Lehmann's bounds on two ¹Σg⁺ levels of B₂⁸⁺ at R = 2 bohr

Two electrons move in the continuum around fixed nuclei: B(1) and B(2) are a distance R apart, where R = 2. In atomic units Ĥ = h₁ + h₂ + 1/r₁₂, with h = −∇²/2 − 5/r_B(1) − 5/r_B(2). Energies omit the nuclear repulsion, 25/2 = 12.5. The point group is D∞h, of whose rotations about the z axis only multiples of 45° are used to sort the states. In the sector ¹Σg⁺ (totally symmetric), the levels are E₀ ≤ E₁ ≤ …, with each multiplet counted once. Enclose the lowest few together.

Energy bounds are rounded outwards (lower ones and ρ down, upper ones up), and certified gaps are rounded up. The height above E₀ and its percentage come from the printed bounds.

The states of h below −2.45 are counted by the eigenvalues above 1 of its Birman–Schwinger kernel. Expanding that in 1300 Sturmians, with a bound on the rest, shows that eigenvalue number 27 is at most 0.988, so there are only 26: 5×σg + 5×σu + 3×πu + 2×πg + δg + δu + φu. Gaussian orbitals |i⟩ approximate those, and 2×σg + πu + πg + 2×σu more allow for correlation. Bounds on their residuals prove h ≥ Σ eᵢ|i⟩⟨i| − 2.45(1 − P), where P projects on all 34. These are the main ones used below, with their radius about the centre of charge and their e:

orbital | √⟨r²⟩ | e
1σg | 1.05 | −15.020
1σu | 1.05 | −15.003
2σg | 0.878 | −6.829
3σg | 1.8 | −5.119
2σu | 1.8 | −5.016
3σu | 1.2 | −4.623
4σg | 2.0 | −3.614

Without repulsion a configuration has its bare energy, the sum of its e. A state with an electron outside P is only known to lie above −15.020 − 2.45 = −17.470, a ceiling on every bound from these orbitals. Bazley's projection restores part of the repulsion: by Cauchy–Schwarz, 1/r₁₂ is at least the operator that is (Q r₁₂ Q)⁻¹ on a set Q of configurations and 0 elsewhere, so that replacement lowers every level.

Alone in Q, a configuration is lifted by 1/⟨r₁₂⟩, which is less than its true ⟨1/r₁₂⟩, while the others stay at their bare energies. The lowest few are:

sector | configuration | bare | ⟨r₁₂⟩ | bare + 1/⟨r₁₂⟩ | ⟨1/r₁₂⟩
¹Σg⁺ | (1σg)² | −15.020 − 15.020 = −30.040 | 1.229 | −29.23 | 1.81
¹Σg⁺ | (1σu)² | −15.003 − 15.003 = −30.006 | 1.231 | −29.19 | 1.82
¹Σg⁺ | 1σg 2σg | −15.020 − 6.829 = −21.849 | 1.262 | −21.06 | 1.04
¹Σg⁺ | 1σg 3σg | −15.020 − 5.119 = −20.139 | 1.833 | −19.59 | 0.835
¹Σg⁺ | 1σu 2σu | −15.003 − 5.016 = −20.019 | 1.861 | −19.48 | 0.852
¹Σg⁺ | 1σu 3σu | −15.003 − 4.623 = −19.626 | 1.431 | −18.93 | 1.07
¹Σg⁺ | 1σg 4σg | −15.020 − 3.614 = −18.634 | 2.078 | −18.15 | 0.613

That projection supplies a ρ ≤ Eₙ. Take the lowest n Ritz functions ψ of K correlated Gaussians, with upper bounds λ and residuals r = (Ĥ − λ)ψ. If their matrix of (Ĥ − x)(Ĥ − ρ) has k negative eigenvalues, then at least k levels lie between x and ρ, so Eₙ₋ₖ > x. That is Lehmann's bound. Even with half its kinetic energy, h is certified to stay above −33. So with T the electrons' kinetic energy and any s > 0, Ĥ + c ≥ (T + s)/2 for c = 66 + s/2. Dividing the product by Ĥ + c gives a weighted bound, in which (ρ + c)μ takes the place of ‖r‖² when x is near λ, for a certified μ ≥ 2⟨r|(T + s)⁻¹|r⟩. For comparison, "one by one" estimates the gap from applying that to single functions from the top down, each taking as its ρ the better of the result for the level above and Bazley's bound on it.

¹Σg⁺ has 7·8/2 (σg⊗σg) + 7·8/2 (σu⊗σu) + 4·5/2 (πu⊗πu) + 3·4/2 (πg⊗πg) + 1·2/2 (δg⊗δg) + 1·2/2 (δu⊗δu) + 1·2/2 (φu⊗φu) = 75 configurations. With Q made from the lowest orbitals:

orbitals | size of Q | E₀ ≥ | E₁ ≥ | E₂ ≥
1 | 1 | −30.006 | −29.227 | −21.849
2 | 2 | −29.529 | −27.741 | −21.849
3 | 4 | −29.527 | −27.718 | −21.037
5 | 5 | −29.527 | −27.716 | −21.034
8 | 9 | −29.525 | −27.701 | −21.031
12 | 15 | −29.523 | −27.652 | −20.979
19 | 25 | −29.523 | −27.642 | −20.969
26 | 42 | −29.522 | −27.625 | −20.961
30 | 59 | −29.520 | −27.554 | −20.948
34 | 75 | −29.520 | −27.354 | −20.925

Take n = 2, ρ = −20.925, s = 20 and c = 76. In brackets is each Ritz value's gap to its weighted lower bound, with both rounded outwards:

K | λ₀ | λ₁ | seconds
4 | −28.969 (6.807) | −26.518 (8.871) | 0.07
8 | −29.468 (0.738) | −26.841 (3.234) | 0.2
16 | −29.496 (0.185) | −27.037 (0.199) | 0.3
32 | −29.507 (0.011) | −27.046 (0.023) | 0.7
64 | −29.50772 (0.00070) | −27.04753 (0.00097) | 2.3
128 | −29.507759 (0.000043) | −27.047575 (0.000074) | 8.3

At K = 128, the certified gaps compare with the estimates from the matrix's diagonal alone:

level | ‖r‖²/(ρ − λ) | unweighted gap | μ(ρ + c)/(ρ − λ) | weighted gap | one by one
E₀ | 4.57/8.582759 ≈ 0.53 | 0.54 | 6.61×10⁻⁶·55.075/8.582759 ≈ 4.2×10⁻⁵ | 0.000043 | 0.00013
E₁ | 4.17/6.122575 ≈ 0.68 | 0.69 | 8.08×10⁻⁶·55.075/6.122575 ≈ 7.3×10⁻⁵ | 0.000074 | 7.3×10⁻⁵

level | leading configurations (uncertified) | best enclosure | height above E₀
E₀ | (1σg)² 50%, (1σu)² 49% | [−29.507802, −29.507759] | —
E₁ | (1σu)² 50%, (1σg)² 48% | [−27.047649, −27.047575] | [2.460110, 2.460227] (±0.0024%)